Gap of a valence-bond solid of spins 2, 1 and 3

An infinite chain repeats the sites A, B, C, D, of spins 2, 1, 2, 3. H = Σhᵢ has P(3) on AB, P(3) on BC, P(3) + (1/2)P(4) + (1/3)P(5) on CD and P(3) + (1/2)P(4) + (1/3)P(5) on DA, where P(J) projects two neighbours on total spin J. Bound the bulk gap Δ.

All bounds are rounded outwards (lower ones down, upper ones up). The percentage width comes from the printed bounds, as does the percentage after “at least”, which is rounded down.

The ground state Ω has n = 1, 1, 3, 3 spin-½ singlets on AB, BC, CD, DA, which caps J at 2, 2, 2, 2, and is unique by the AKLT argument. With x = Sᵢ·Sᵢ₊₁:
AB, BC: J = 1, 2, 3 has x = −3, −1, 2, so h = (x + 3)(x + 1)/15
CD, DA: J = 1, 2, 3, 4, 5 has x = −8, −6, −3, 1, 6, so h = (x + 8)(x + 6)(34x² − 265x + 411)/22680

Upper bounds. The single mode ΣuᵢSᵢᶻΩ is orthogonal to Ω. Sᵢᶻ raises a bond's total spin J by at most 1, so the bond costs K|uᵢ − uᵢ₊₁|², with K the product of the top J's probability, the mean squared matrix element and the first penalty. Correlations are ⟨SᵢᶻSⱼᶻ⟩ = (Sᵢ+1)(Sⱼ+1)/3 times −n/(n+2) for each bond between.
bond | J: probability | squared element | K | −n/(n+2)
AB | 1: 1/2, 2: 1/2 | 2 → 3: 14/45 | 7/45 | −1/3
BC | 1: 1/2, 2: 1/2 | 2 → 3: 14/45 | 7/45 | −1/3
CD | 1: 3/5, 2: 2/5 | 2 → 3: 6/5 | 12/25 | −3/5
DA | 1: 3/5, 2: 2/5 | 2 → 3: 6/5 | 12/25 | −3/5
For uᵢ = (−1)ⁱ a cell has energy 1144/225 and squared norm 268/9, so Δ ≤ 286/1675. Optimizing a plane wave that alters Ω's matrix-product tensors on 1, 2, 3 sites (24, 84, 362 parameters, 0.5 s) gives Δ ≤ 0.1707, 0.141, 0.137 at a phase per cell of 0. On 2 sites, waves with Sᶻ = 0, 1, 2 give 0.141, 0.141, 0.370.

On three sites the penalized spins of the two bonds overlap by 6j symbols. The lowest sectors of h₁ + h₂ with several states in which both bonds can be penalized:
sites | total spin | bond spins | overlaps | least nonzero level
ABC | 2 | 3 × 3 | [[1/5]] | 4/5
ABC | 3 | 3 × 3 | [[2/5]] | 3/5
ABC | 4 | 3 × 3 | [[2/3]] | 1/3
BCD | 3 | 3 × 3,4 | [[√2/2,1/√14]] | 28E³ − 70E² + 41E − 6 = 0, E = 0.2250
BCD | 4 | 3 × 3,4,5 | [[√22/6,√330/30,√5/15]] | 540E³ − 1530E² + 1097E − 217 = 0, E = 0.3386
BCD | 5 | 3 × 4,5 | [[2√5/5,√5/5]] | 30E² − 55E + 16 = 0, E = (55 − √1105)/60
CDA | 2 | 3,4 × 3,4 | [[7/10,√21/14], [√21/14,1/14]] | (140E² − 107E + 12)(140E² − 313E + 120) = 0, E = 0.1365
CDA | 3 | 3,4,5 × 3,4,5 | [[19/60,√7/4,√77/42], [√7/4,41/140,√11/70], [√77/42,√11/70,1/210]] | (176400E² − 241430E + 62079)(176400E³ − 405370E² + 224899E − 36000) = 0, E = 0.3093
CDA | 4 | 3,4,5 × 3,4,5 | [[−7/12,√231/28,√11/6], [√231/28,87/140,3√21/70], [√11/6,3√21/70,1/30]] | (5040E² − 7922E + 2545)(5040E² − 10558E + 3101) = 0, E = 0.3533
DAB has the same least levels as BCD.
Over all sectors, listed or not, the nonzero levels are at least 1/3 on ABC; 0.2249 on BCD and DAB; 0.1365 on CDA. As H² ≥ Σ(hᵢ + hᵢ₊₁)² − Σhᵢ², and h² is at most its largest weight times h, H² ≥ γH holds with γ, set by CD, equal to 0.2249 + 0.1365 − 1, which is not positive.

Lower bounds. Let εₘ be the least nonzero level of m consecutive terms with open ends. Terms more than 1 apart commute, so their products are ≥ 0, and ‖h‖ ≤ 1. Squaring the block and adding its translates, as Knabe did, then gives Δ ≥ (mεₘ − 1)/(m − 1), which no length below makes positive. Gosset and Mozgunov's weights j(m + 1 − j) on the terms give (35/32)(ε₅ − 1/7) at m = 5. More flexibly, a semidefinite program makes Σᵢⱼhᵢhⱼ/(m − |i − j|) − γΣhᵢ/m + Y⊗1 − 1⊗Y ≥ 0 on the block, where Y acts on the excited states of m − 1 terms, within each total spin. Over all translates Y cancels and only distant products are missing, so H² ≥ γH and Δ ≥ γ.
m | largest matrix | εₘ ≥ | its total spin and sites | Gosset–Mozgunov | unknowns in Y | γ | seconds
2 | 5 | 0.1365 | 2, CDA | none | 8 | fails (≈ −0.48) | 0.07
3 | 13 | 0.1430 | 1, BCDA | none | 103 | 0.0396 | 0.4
4 | 63 | 0.1485 | 2, BCDAB | none | 1354 | 0.123 | 2
5 | 280 | 0.1504 | 0, ABCDAB | 0.00825 | – | not run | 0.6

What mattered at m = 4. Each version of that inequality is limited by a worst block state (uncertified), whose products at distance 0, 1, … add up to about the best γ, in units of its energy. With Y = 0 it has 17, 33, 33, 17% of its energy on successive terms (averaged over degenerate states), whereas Y forces equal shares, on average over where the block starts.
version | % of its energy in the leading parts of h | products by distance | γ
Y = 0 | CD(3): 37, DA(3): 37, AB(3): 9, BC(3): 9, the rest: 8 | 0.956, −1.137, 0.115, 0.002 | none
no products beyond distance 1 | CD(3): 27, DA(3): 27, AB(3): 20, BC(3): 20, the rest: 6 | 0.969, −1.093 | none
full | CD(3): 32, DA(3): 32, AB(3): 16, BC(3): 16, the rest: 4 | 0.981, −0.989, 0.125, 0.006 | 0.123

So 0.123 ≤ Δ ≤ 0.137, a width of 10% of the upper bound. The bound from the best explicit u above is too high by at least 24%.